Temple and Schur bounds for Mn₄ as a butterfly

Sites 1, 2 are Mn³⁺ (s = 2); sites 3, 4 are Mn²⁺ (s = 5/2). H = Σ J Sᵢ·Sⱼ over 5 bonds (model values, cm⁻¹):
J = 20 on 1–2
J = 11 on 1–3
J = 10 on 1–4, 2–3, 2–4
Bound E(S), the lowest energy of total spin S, and find the ground state's spin.

Bounds are rounded outwards (lower ones down, upper ones up), and the squared elements w and the terms of Schur's sum are rounded up. Errors and differences come from the printed numbers.

With S(…) summing spins, H is H₀ = 20 S₁·S₂ + 10 S(1,2)·S(3,4) plus V = S₁·S₃. If S(1,2) and S(3,4) have spins a and b, H₀ has Kambe's levels ε = 5 a(a+1) − 5 b(b+1) + 5 S(S+1) − 120. Also S₁·S₃ ≥ −2×(5/2 + 1) = −7.

By Weyl, a sector's nth level is at least its nth ε − 7; ρ is this bound for n = 2. Its first Kambe state has ⟨H⟩ = η ≥ E, where each bond of V adds J × projection factors × the dot product of the groups it joins. V's squared elements w to other states follow from 6j symbols, and only nonzero ones are listed. Temple gives E ≥ η − Σw/(ρ − η) if η < ρ. The Schur complement gives E ≥ L if L < ρ and Σ w/(ε − 7 − L) ≤ η − L.

S = 2, 18 multiplets: (a, b) = (3, 5) at ε = −180, (2, 4) at −160, (1, 3) at −140, (4, 5) at −140, …
  η = −180 + 1×(1/2)×(1/2)×(−18) = −184.5, and ρ = −167.
  To (2, 4) at −160: w < 2.6191
  To (4, 5) at −140: w = 3/4 = 0.75
  To (3, 4) at −130: w < 0.45834
  To (4, 4) at −90: w < 0.0059524
  Temple: E ≥ −184.5 − 3.8333924/17.5 ≥ −184.720.
  Schur: L = −184.678 works, as 2.6191/17.678 + 0.75/37.678 + 0.45834/47.678 + 0.0059524/87.678 ≤ 0.14816 + 0.01991 + 0.00962 + 0.00007 = 0.17776 ≤ 0.178.

S = 3, 20 multiplets: (a, b) = (2, 5) at ε = −180, (1, 4) at −150, (3, 5) at −150, (2, 4) at −130, …
  η = −180 + 1×(1/2)×(1/2)×(−12) = −183, and ρ = −157.
  To (1, 4) at −150: w < 3.2084
  To (3, 5) at −150: w < 2.5715
  To (2, 4) at −130: w < 0.45834
  To (3, 4) at −100: w < 0.04762
  Temple: E ≥ −183 − 6.28586/26 ≥ −183.242.
  Schur: L = −183.231 works, as 3.2084/26.231 + 2.5715/26.231 + 0.45834/46.231 + 0.04762/76.231 ≤ 0.12232 + 0.09804 + 0.00992 + 0.00063 = 0.23091 ≤ 0.231.

Diagonalization certifies −184.644581 ≤ E(2) ≤ −184.644580. Errors from that upper end, relative to η − E ≈ −184.5 + 184.64458 = 0.14458, with Schur and Ritz keeping the lowest Kambe states exactly:
  Weyl: ≥ −187 (1629%)
  Temple: ≥ −184.720 (52%)
  1 state: ≥ −184.678 (23%), ≤ −184.5 (100%)
  2 states: ≥ −184.6465 (1.3%), ≤ −184.618 (18%)
  4 states: ≥ −184.64501 (0.30%), ≤ −184.6382 (4.4%)
  5 states: ≥ −184.644594 (<0.01%), ≤ −184.64435 (0.16%)
Second-order perturbation theory, −184.5 − 2.6191/20 − 0.75/40 − 0.45834/50 − 0.0059524/90 ≈ −184.659, is too low by 10% of η − E.

For other spins Weyl gives E(1) ≥ −167 from (4, 5), E(4) ≥ −167 from (1, 5), E(0) ≥ −127 from (0, 0), and no less for the rest. So S = 2 is lowest, by between −183.231 + 184.64458 = 1.41358 and −183 + 184.644581 = 1.644581 cm⁻¹.